A donor in an oblate valley and a parabolic well

The masses along x, y and z are 1, 1 and 0.5. In effective atomic units H = ½p_x² + ½p_y² + p_z² + 0.01z² − 1/r. Enclose E, the second level with L_z = m = 0 and even parity under z → −z, in the 3D continuum.

Bounds are rounded outwards (lower ones down, upper ones up). Gaps and percentages come from the printed numbers.

Without the attraction the spectrum starts at E₀ = 0.1, the zero-point energy of the well.

Lowering every inverse mass to 1 and dropping the harmonic term leaves a Coulomb level with n = 2, so E ≥ −1/(2·1·2²) ≥ −0.1250.

To prove E ≥ ε, show that H − ε has at most one negative eigenvalue. For a share t of the kinetic energy, write H − ε = [t(p² + λ²)/2 − 1/r] + W. The bracket is diagonal in the Sturmians, which are Coulomb functions with the common exponent λ and ⟨1/r⟩ = 1. Its entries are tλn − 1, with n = radial nodes + ℓ + 1, so only the first few are negative. W is a sum of squares ‖Xψ‖². Projecting each Xψ on a few Sturmians can only lower it, and leaves a finite matrix (Bazley–Fox).

Take t = 1, λ = 0.44 and ε = −0.0469, so that W = 0.5|p_z − 0.1iz|² + 0.005z² + 0.0001 in this sector, where |X|² means X†X. Drop the last term, which is positive. Let c₁ to c₈ be ψ's coefficients on (nℓ) = 1s, 2s, 3s, 3d, 4s, 4d, 5s, 5d. The bracket is nonnegative on all others, and on these it gives
  −0.56c₁² − 0.12c₂² + 0.32c₃² + 0.32c₄² + 0.76c₅² + 0.76c₆² + 1.2c₇² + 1.2c₈².
Projected on n ≤ 3, the term in |p_z − 0.1iz|² adds
  0.01106(c₁ − 1.180c₂ + 8.713c₃ + 4.094c₄ − 9.780c₅ − 13.40c₆ + 2.297c₇ + 3.844c₈)²
  + 0.2562(c₂ − 0.9657c₃ − 1.871c₄ + 0.08977c₅ + 0.2742c₆ + 0.03528c₇ + 0.05904c₈)².
The term in z² adds
  0.05870(c₁ − (3√2/2)c₂ + √3 c₃ + √6 c₄ − (1/2)c₅ − c₆)²
  + 0.1467(c₂ − √6 c₃ − (4√3/5)c₄ + (3√2/2)c₅ + (9√2/5)c₆ − (√10/5)c₇ − (2√7/5)c₈)².
The sum has the diagonal −0.490, 0.562, 2.45, 2.04, 2.49, 3.77, 1.32, 1.53. Eliminating c₈ down to c₁ gives the pivots 1.53, 1.29, 3.01, 1.09, 1.50, 0.538, 0.010, −0.647. With only one negative pivot, E ≥ −0.0469.

Now every square is projected on n ≤ N + 1 and ℓ ≤ max ℓ + 1. The upper bound is Rayleigh–Ritz's on n ≤ N, with its own λ, and both are checked in interval arithmetic.
N | max ℓ | functions | λ | t | lower | upper | gap/binding | seconds, given λ
2 | 1 | 2 | 0.4 | 0.99997 | −0.047 | 0.060 | 0.86 | 0.03
3 | 2 | 4 | 0.4 | 0.99997 | −0.037 | −0.0160 | 0.17 | 0.03
5 | 4 | 9 | 0.4 | 0.98 | −0.0286 | −0.0221 | 0.052 | 0.02
7 | 6 | 16 | 0.4 | 0.97 | −0.0263 | −0.02375 | 0.021 | 0.03
10 | 9 | 30 | 0.4 | 0.95 | −0.02483 | −0.023966 | 0.0070 | 0.03
14 | 13 | 56 | 0.4 | 0.95 | −0.02433 | −0.023991 | 0.0027 | 0.04
20 | 17 | 108 | 0.4 | 0.95 | −0.02412 | −0.023993 | 0.0010 | 0.04
28 | 21 | 198 | 0.4 | 0.95 | −0.024039 | −0.0239942 | 3.6e-4 | 0.09
40 | 27 | 378 | 0.4 | 0.95 | −0.024010 | −0.0239942 | 1.3e-4 | 0.2
55 | 35 | 684 | 0.4 | 0.95 | −0.0240004 | −0.0239942 | 5.0e-5 | 0.7
The binding energy obeys 0.1239942 ≤ E₀ − E ≤ 0.1240004, and relative gaps use its lower end. The earlier lower bounds fall short of the best upper one by 81% (heaviest mass) and 18% (the worked projection).

At N = 28 and ε = −0.024039, W = 0.025(p_x² + p_y²) + 0.525|p_z − 0.1iz|² + 0.00475z² + 0.000539. Without the term in p_x² + p_y², the bound is −0.0288; without |p_z − 0.1iz|², the bound is −0.041; without z², the bound is −0.049.

Keeping only the lowest angular momenta, at N = 28 and the same λ, with t searched afresh:
max ℓ | its weight in ψ at N = 55 (uncertified) | lower | upper
0 | 0.7834 | −0.041 | 0.043
2 | 0.2051 | −0.0254 | −0.0201
4 | 0.0104 | −0.02420 | −0.02342
6 | 9.8e-4 | −0.024059 | −0.023913
8 | 1.0e-4 | −0.024042 | −0.023982

The best Ritz function's moments (uncertified) are ⟨1/r⟩ ≈ 0.230, ⟨x² + y²⟩ ≈ 40.3, ⟨z²⟩ ≈ 4.54, ⟨p_x² + p_y²⟩ ≈ 0.182 and ⟨p_z²⟩ ≈ 0.0690.

Other levels, bounded the same way:
sector | level | lower | upper | level − E ≥ | ≤
m = 1, even in z | 1 | −0.05046 | −0.05045 | −0.02647 | −0.02644
m = 2, even in z | 1 | 0.02929 | 0.02930 | 0.05328 | 0.05331
m = 0, even in z | 1 | −0.37067 | −0.37065 | −0.34668 | −0.34664

Varying the coefficient of z²:
coefficient of z² | E₀ | binding at least | at most
0.0016 | 0.04 | 0.11667 | 0.11669
0.0064 | 0.08 | 0.12201 | 0.12204
0.01 | 0.1 | 0.12399 | 0.12401
0.0256 | 0.16 | 0.12870 | 0.12871